Order of two Bloch levels at Y in a rectangular lattice with plane group p2mm

A particle in the infinite continuum has H = −∇² + V, with

V = −2 C₁ − 2 C₂
C₁ = cos x cos y
C₂ = cos x cos 2y

The coordinates are the phases bᵢ·r of the cell's reciprocal basis, so ∇² = ∂x² + 0.75∂y², with energies in units of ħ²b₁²/2m. Reciprocal vectors G = (h, j) have integer entries, and |G|² = h² + 0.75j².

At Bloch vector k = (0, 1/2), sector A is even under (x, y) → (−x, y) and (−x, −y). Sector B is even under (−x, y), and odd under (x, −y). Bound their lowest levels, E_A and E_B, and Δ = E_B − E_A.

Bounds are rounded outwards (lower ones down, upper ones up). Percentages, and bounds on Δ for this V, come from the printed numbers.

Term by term, V ≥ v = −(2×1 + 2×1) = −4.

Sector A has symmetrized waves of kinetic energy 0.1875, 1.1875, 1.6875, …, of which nine are needed.

function | kinetic energy t | mean square
f₁ = cos(y/2) | 0.1875 | 1/2
f₂ = cos x cos(y/2) | 1.1875 | 1/4
f₃ = cos x cos(3y/2) | 2.6875 | 1/4
f₄ = cos 2x cos(y/2) | 4.1875 | 1/4
f₅ = cos(5y/2) | 4.6875 | 1/2
f₆ = cos x cos(5y/2) | 5.6875 | 1/4
f₇ = cos 2x cos(5y/2) | 8.6875 | 1/4
f₈ = cos(7y/2) | 9.1875 | 1/2
f₉ = cos 2x cos(7y/2) | 13.1875 | 1/4

C₁f₁ = (1/2) f₂ + (1/2) f₃
C₂f₁ = (1/2) f₃ + (1/2) f₆
Vf₁ = −f₂ − 2 f₃ − f₆
C₁f₃ = (1/4) f₁ + (1/4) f₄ + (1/4) f₅ + (1/4) f₇
C₂f₃ = (1/4) f₁ + (1/4) f₄ + (1/4) f₈ + (1/4) f₉
Vf₃ = −f₁ − f₄ − 0.5 f₅ − 0.5 f₇ − 0.5 f₈ − 0.5 f₉

So f₁ has energy θ = 0.1875, and squared couplings (after normalization) w₂ = 1²/2 = 0.5, w₃ = 2²/2 = 2 and w₆ = 1²/2 = 0.5. Orthogonal to f₁ and f₃, H ≥ t + v ≥ 1.1875 − 4 = −2.8125. So E = −3 is a lower bound if the Schur complement of H − E on f₁ and f₃ is nonnegative. Each other function lowers that by at most the product of its couplings over t + v − E, which leaves 1/2 × [[a, b], [b, c]], with
a = 3.1875 − 0.5/0.1875 − 0.5/4.6875 ≥ 0.414
c = 2.84375 − 0.5/3.1875 − 0.25/3.6875 − 0.125/7.6875 − 0.25/8.1875 − 0.125/12.1875 ≥ 2.562
b = −1
As a > 0 and ac ≥ b², E_A ≥ −3. From above, f₁ + u f₃ has energy (0.1875 − 2 u + 1.34375 u²)/(1 + 0.5 u²), and u = 0.64 gives E_A ≤ −0.44.

Sector B starts at t = 0.1875, 1.1875, 1.6875, …, of which nine are needed.

function | t | mean square
g₁ = sin(y/2) | 0.1875 | 1/2
g₂ = cos x sin(y/2) | 1.1875 | 1/4
g₃ = sin(3y/2) | 1.6875 | 1/2
g₄ = cos x sin(3y/2) | 2.6875 | 1/4
g₅ = cos 2x sin(y/2) | 4.1875 | 1/4
g₆ = sin(5y/2) | 4.6875 | 1/2
g₇ = cos 2x sin(3y/2) | 5.6875 | 1/4
g₈ = cos x sin(5y/2) | 5.6875 | 1/4
g₉ = cos 2x sin(5y/2) | 8.6875 | 1/4

C₁g₁ = −(1/2) g₂ + (1/2) g₄
C₂g₁ = −(1/2) g₄ + (1/2) g₈
Vg₁ = g₂ − g₈
C₁g₂ = −(1/4) g₁ + (1/4) g₃ − (1/4) g₅ + (1/4) g₇
C₂g₂ = −(1/4) g₃ + (1/4) g₆ − (1/4) g₇ + (1/4) g₉
Vg₂ = 0.5 g₁ + 0.5 g₅ − 0.5 g₆ − 0.5 g₉

Here θ = 0.1875, and w₂ = 1²/2 = 0.5 and w₈ = 1²/2 = 0.5. Keeping g₁ and g₂, with E = −2.32 below 1.6875 − 4:
a = 2.5075 − 0.5/4.0075 ≥ 2.382
c = 1.75375 − 0.125/2.5075 − 0.25/3.0075 − 0.125/7.0075 ≥ 1.602
b = 0.5
As a > 0 and ac ≥ b², E_B ≥ −2.32. From above, g₁ + u g₂ has energy (0.1875 + u + 0.59375 u²)/(1 + 0.5 u²), and u = −0.73 gives E_B ≤ −0.17.

So far −1.88 ≤ Δ ≤ 2.83, which leaves the order open. Now let P project on a sector's n functions of least kinetic energy, listed above or not. Ritz's upper bound ignores the rest. Schur's lower bound keeps the couplings to them, but lowers V to −4 among them. Aronszajn's lowers W = V + 4 ≥ 0 to WP(PWP)⁻¹PW, and also bounds the second level, which Temple's inequality needs.

sector | n | Ritz (upper) | Schur | Aronszajn | Temple | (upper − best lower)/splitting | time
A | 1 | 0.19 | −3.07 | −2.86 | no bound | 374% | 3 ms
A | 3 | −0.48 | −2.28 | −1.90 | no bound | 174% | 2 ms
A | 8 | −1.062 | −1.136 | −1.127 | −1.456 | 8.0% | 3 ms
A | 18 | −1.11128 | −1.11223 | −1.11219 | −1.12344 | 0.11% | 3 ms
A | 40 | −1.11207684 | −1.11207718 | −1.11207717 | −1.11208687 | 4.1×10⁻⁵% | 5 ms
B | 1 | 0.19 | −2.98 | −2.86 | no bound | 374% | 3 ms
B | 3 | −0.17 | −1.32 | −1.32 | no bound | 141% | 3 ms
B | 8 | −0.288 | −0.304 | −0.304 | −0.343 | 2.0% | 3 ms
B | 18 | −0.29734 | −0.29759 | −0.29759 | −0.29972 | 0.031% | 4 ms
B | 40 | −0.29753746 | −0.29753754 | −0.29753754 | −0.29753910 | 9.8×10⁻⁶% | 6 ms

Hence 0.81453930 ≤ Δ ≤ 0.81453971, and A is lower. Among all the levels at this k (uncertified), E_A is band 1 and E_B is band 2.

First-order perturbation theory gives Δ = 0, missing the splitting. Second order gives 0.1875 − 0.5/1 − 2/2.5 − 0.5/5.5 ≈ −1.203 for A, which is provably too low, by about 11% of |Δ|. For B it gives 0.1875 − 0.5/1 − 0.5/5.5 ≈ −0.403, which is provably too low, by about 13% of |Δ|.

By Hellmann–Feynman, ⟨C⟩ is a level's slope in that term's amplitude. Every term has mean 0 in f₁ and g₁. The means in the converged states are uncertified.

term | mean in state A | in state B
C₁ | 0.67 | 0.29
C₂ | 0.46 | 0.13

Removing any one term leaves a proved |Δ| ≤ 0.000001.